Eleven spin-polarized electrons on Haldane's sphere at 2l = 19 with Coulomb repulsion in the n = 2 level

N = 11 spin-polarized electrons share the 20 orbitals of one Landau level on a sphere, a finite shell with l = 19/2. That is one flux quantum below the value 2l = 2 N − 2 of the composite-fermion liquid ν = 1/2 state. With n_m the number of pairs of angular momentum 2l − m (m odd), and Haldane's pseudopotentials V_m as coefficients,
H = 0.4501 n₁ + 0.4143 n₃ + 0.3555 n₅ + 0.288 n₇ + 0.2558 n₉ + 0.2364 n₁₁ + 0.2241 n₁₃ + 0.2162 n₁₅ + 0.2116 n₁₇ + 0.2097 n₁₉.
These are the rounded values for 1/r (in units of e²/εℓ) in the n = 2 Landau level, with r the chord in magnetic lengths ℓ and radius √(15/2). There is no neutralizing background. Bound the ground-state energy E.

Bounds are rounded outwards (lower ones down, upper ones up), and the certificate's constant down. Gaps come from the printed numbers, and the shares of the excess are rounded to sum to 100%.

The 10 numbers n_m ≥ 0 sum to 55. Spread evenly over the pair states they give 18.339, the mean energy of all 167,960 states. The occupations 11100000011111111000 of the L_z orbitals give E ≤ 17.900. An unrestricted determinant (0.2 s) gives E ≤ 17.884. The best vector in 4,968 occupation states (0.7 s) gives E ≤ 17.797. Gaps to the best upper bound are given as shares of the 0.542 gained below that mean.

Minimizing ⟨H⟩ over mean n_m, under conditions that every state obeys, bounds E from below. The rank-k density multipole has the square G_k = 11 + 2 Σ R_k(m) n_m ≥ 0, where the 6j symbol in R_k(m) = 20(−1)^m{19/2 19/2 19−m; 19/2 19/2 k} makes it a polynomial in x = (19 − m)(20 − m)/199.5 − 1: R₁ = x, R₂ = (399 x² + 2 x − 133)/264. The nine holes form h_m = n_m − (1/10) w_m ≥ 0 pairs in a channel of w_m states, so n₁ ≥ 37/10, n₃ ≥ 33/10, n₅ ≥ 29/10 and so on.
With G₁ alone, the minimum 16.968 has n₁ ≈ 6.96 and n₇ ≈ 48.04, where R₁ ≈ 0.714, −0.218 and G₁ = 0. Dually, with rounded multipliers, every V_m ≥ 0.3258 + 0.1739 R₁, and Σ R_k n_m ≥ −5.5, so E ≥ 55·0.3258 − 5.5·0.1739 ≥ 16.962.
With G₁ and G₂ alone, the minimum 17.230 has n₁ ≈ 15.16, n₇ ≈ 6.71 and n₉ ≈ 33.14, where R₂ ≈ 0.273, −0.434, −0.203 and G₁ = G₂ = 0. Dually, again with rounded multipliers, every V_m ≥ 0.3311 + 0.1591 R₁ + 0.0195 R₂, so E ≥ 55·0.3311 − 5.5·0.1786 ≥ 17.228.
With G₁, …, G₄ alone, the minimum 17.261 has n₁ ≈ 14.48, n₇ ≈ 14.25, n₉ ≈ 24.56 and n₁₉ = 1.716, where R₄ ≈ −0.403, 0.230, −0.189, 1.000 and G₁ = G₂ = G₄ = 0.
With G₁, …, G₅ alone, the minimum 17.544 has n₁ ≈ 10.51, n₃ ≈ 6.79, n₇ ≈ 22.37, n₁₁ ≈ 10.03 and n₁₃ ≈ 5.30, where R₅ ≈ −0.472, 0.293, −0.317, 0.230, 0.426 and G₁ = G₂ = G₄ = G₅ = 0.
Each row gives the bound, and the multipole that its minimum violates most, both from unrounded n_m.
conditions | E ≥ | gap | worst multipole | time
G_k, k ≤ 1 | 16.968 | 153% | G₂ = −27 | <1 ms
G_k, k ≤ 2 | 17.230 | 105% | G₅ = −23 | <1 ms
G_k, k ≤ 3 | 17.230 | 105% | G₅ = −23 | <1 ms
G_k, k ≤ 4 | 17.261 | 99% | G₅ = −26 | 1 ms
G_k, k ≤ 5 | 17.544 | 47% | G₉ = −11 | 1 ms
G_k, k ≤ 6 | 17.544 | 47% | G₉ = −11 | 1 ms
G_k, k ≤ 8 | 17.544 | 47% | G₉ = −11 | 2 ms
G_k, k ≤ 10 | 17.567 | 42% | G₁₃ = −6.3 | 3 ms
G_k, k ≤ 12 | 17.567 | 42% | G₁₃ = −6.3 | 4 ms
G_k, k ≤ 16 | 17.574 | 41% | all ≥ 0 | 5 ms
all G_k, holes | 17.619 | 33% | all ≥ 0 | 8 ms
Onsager's choice, subtracting the potential's own multipole expansion, gives 16.766 (gap 190%).

A rounded certificate for the full linear program subtracts
0.0879 G₁ + 0.0038 G₂ + 0.0026 G₄ + 0.0194 G₅ + 0.0016 G₉ + 0.0036 G₁₃ + 0.0234 h₁₅ + 0.0471 h₁₇ + 0.0787 h₁₉
from H, leaving the constant −1.25542 and pair energies ≥ 0.34312. So E ≥ 55·0.34312 − 1.25542 ≥ 17.616. The best trial state's excess of 0.181 over that sits, by unrounded values, in G₅ (45%), h₁₅ (16%), G₁₃ (11%), h₁₇ (9%), G₄ (5%) and G₉ (5%), with the other 9% in smaller terms. The unrounded certificate, which isn't printed, proves the stronger 17.619.

For cubic O, O†O + OO† has no three-body part, so it constrains the n_m too. Its positivity for O = a†a†a† (T1: 24 blocks up to 3×3, 40 ms) gives 17.692 (gap 19%). Adding O = a†a†a (T2: 28 blocks up to 10×10, 90 ms) gives 17.731 (gap 12%). In all, 17.731 ≤ E ≤ 17.797, with the lower bound from the run with T2, whose own certificate isn't printed.

The mean n_m at each optimum, and the structure factor from all the unrounded n_m (uncertified):
m | x | spread evenly | linear program | + T1, T2 | best trial
1 | 0.71 | 10.71 | 10.24 | 10.06 | 9.65
3 | 0.36 | 9.55 | 6.66 | 6.36 | 7.26
5 | 0.05 | 8.39 | 3.44 | 6.93 | 7.68
7 | −0.22 | 7.24 | 15.25 | 11.28 | 9.51
9 | −0.45 | 6.08 | 5.29 | 7.28 | 7.82
11 | −0.64 | 4.92 | 10.92 | 6.92 | 6.02
13 | −0.79 | 3.76 | 1.70 | 3.62 | 3.99
15 | −0.90 | 2.61 | 0.90 | 1.79 | 2.14
17 | −0.97 | 1.45 | 0.50 | 0.66 | 0.84
19 | −1.00 | 0.29 | 0.10 | 0.10 | 0.10
G_k/11 for k = 1, …, 12, linear program: 0, 0, 1.85, 0, 0, 0.62, 0.65, 0.90, 0, 0.13, 1.56, 1.09.
+ T1, T2: 0.00, 0.14, 1.43, 0.28, 0.22, 0.39, 0.63, 0.66, 0.43, 0.55, 0.88, 0.72.
Best trial: 0.003, 0.21, 1.19, 0.35, 0.38, 0.46, 0.61, 0.56, 0.54, 0.59, 0.66, 0.60.

Adding ⟨H⟩ ≤ 17.797 and extremizing each quantity proves that every ground state has 8.56 ≤ ⟨n₁⟩ ≤ 11.25, 5.13 ≤ ⟨n₃⟩ ≤ 9.41, 10.46 ≤ ⟨G₃⟩ ≤ 15.86 and G₁ ≤ 0.791. As L(L + 1) = 99.75 G₁, its angular momentum is L ≤ 15/2, out of a possible 99/2.